Rydberg blockade on an 11-site patch of the honeycomb lattice, at detuning Δ = 3

11 atoms sit on a triangular grid of spacing 1 (dots are empty):
   .   1   .
 .   2   .   .
   .   3   4
 5   6   .   7
   .   8   9
 .  10   .   .
   .  11   .
A radius of 1.3 blockades 11 pairs: 1–2, 2–3, 3–4, 3–6, 4–7, 5–6, 6–8, 7–9, 8–9, 8–10, 10–11. No such pair may be doubly excited. In units of half the Rabi frequency, H = −Σ σˣᵢ − Δk on the allowed configurations, where k counts excited atoms and Δ = 3. Bound the lowest energy E₀.

Bounds, including those on Hψ/ψ, ⟨k⟩ and the cliques' levels, are rounded outwards (lower ones down, upper ones up). Widths come from the printed bounds.

Keeping the blockade only inside the cliques {1,2}, {3,4}, {5,6}, {7}, {8,9}, {10,11} enlarges the space, which can only lower the energy. Each clique is then a superatom whose drive grows as √size, with lowest level −(3 + √(9 + 4×2))/2 > −3.562 and −(3 + √(9 + 4×1))/2 > −3.303, so E₀ ≥ −5×3.562 − 3.303 = −21.113.

Off-diagonal elements are ≤ 0, so E₀ ≥ min Hψ/ψ for any ψ > 0 (Barta). The N(k) configurations with k excitations leave at most F(k) atoms free to be excited. Take ψ = 1.9ᵏ. Then Hψ/ψ (last column) is lowest for an excited set that leaves the most free:
k | N | such a set | its free atoms | F | −k/1.9 − 3k − 1.9F ≥
0 | 1 | {} | {1…11} | 11 | −20.9
1 | 11 | {1} | {3…11} | 9 | −20.63
2 | 44 | {1,5} | {3,4,7…11} | 7 | −20.36
3 | 80 | {1,3,5} | {7…11} | 5 | −20.08
4 | 66 | {1,3,5,7} | {8,10,11} | 3 | −19.81
5 | 20 | {1,3,5,7,8} | {11} | 1 | −19.54
6 | 1 | {1,3,5,7,8,11} | {} | 0 | −21.16
So this ψ gives E₀ ≥ −21.16. From above, ψ = 7.8ᵏ weights the rows by N×60.84ᵏ, mostly k = 4 (1.3%), k = 5 (24.4%) and k = 6 (74.2%). The unrounded weights give ⟨k⟩ ≥ 5.728, so E₀ ≤ −(3 + 2/7.8)⟨k⟩ ≤ −18.65.

Now let ψ be any function of k. Barta gives E₀ ≥ −20.2 if every ratio r(k) = ψ(k+1)/ψ(k) has F(k)r(k) ≤ 20.2 − 3k − k/r(k−1). Rounding each down:
  r(0) = 20.2/11 → 1.836
  r(1) = (20.2 − 3 − 1/1.836)/9 → 1.85
  r(2) = (20.2 − 6 − 2/1.85)/7 → 1.874
  r(3) = (20.2 − 9 − 3/1.874)/5 → 1.919
  r(4) = (20.2 − 12 − 4/1.919)/3 → 2.038
  r(5) = (20.2 − 15 − 5/2.038)/1 → 2.746
and finally 20.2 − 18 − 6/2.746 ≈ 0.015 ≥ 0. This is a tridiagonal eigenproblem with squared off-diagonals (k+1)F(k) = 11, 18, 21, 20, 15, 6. Rayleigh's upper bound replaces F(k) by its mean (k+1)N(k+1)/N(k), giving 11, 2²×44/11 ≈ 16.0, 3²×80/44 ≈ 16.4, 4²×66/80 ≈ 13.2, 5²×20/66 ≈ 7.58, 6²×1/20 ≈ 1.80.

Or each excited atom brings its own factor:
atoms | neighbours | factor | true occupation ≈
1, 11 | 1: {2} | 2.6 | 0.91
5 | 5: {6} | 2.6 | 0.92
2, 10 | 2: {1,3} | 0.94 | 0.001
4, 9 | 4: {3,7} | 0.94 | 0.001
7 | 7: {4,9} | 2.6 | 0.91
3, 8 | 3: {2,4,6} | 2.6 | 0.91
6 | 6: {3,5,8} | 0.94 | <0.0001
Of the 223 configurations, none is worse than the first of these three:
  {2,4,6,9,10} excited, none free: −15 − 5/0.94 ≥ −20.320
  {1,3,5,7,8,11} excited, none free: −18 − 6/2.6 ≥ −20.308
  none excited, all free: −6×2.6 − 5×0.94 ≥ −20.300
So E₀ ≥ −20.320, against −21.16 with one factor.

Barta's and Rayleigh's bounds, each optimized separately, with parameters counted after symmetry and widths relative to the 1.8251 that driving provably gains below −18:
  ψ(k), from the two tridiagonal eigenvalues (6 parameters): [−20.1926, −18.7760], 78%
  a factor per excited atom (7 parameters): [−20.3080, −19.8248], 26%
  × a function of k (12 parameters): [−19.9401, −19.8249], 6.3%
  × a factor per free atom (17 parameters, 0.1 s): [−19.8315, −19.8251], 0.35%
  × pair factors at distance 2 in the blockade graph (22 parameters, 0.1 s): [−19.8296, −19.8251], 0.25%
  eigenvector (all 223 configurations): [−19.8252, −19.8251]

Eigenvectors also give E₀ ≥ −18.4631 at Δ = 2.75 and −21.2045 at 3.25. By concavity in Δ, the ground state's ⟨k⟩ lies between 4(19.8251 − 18.4631) = 5.448 and 4(21.2045 − 19.8251) = 5.5176. So a measurement finds the one maximum independent set with probability ≥ ⟨k⟩ − 5 ≥ 0.448 (numerically 0.59).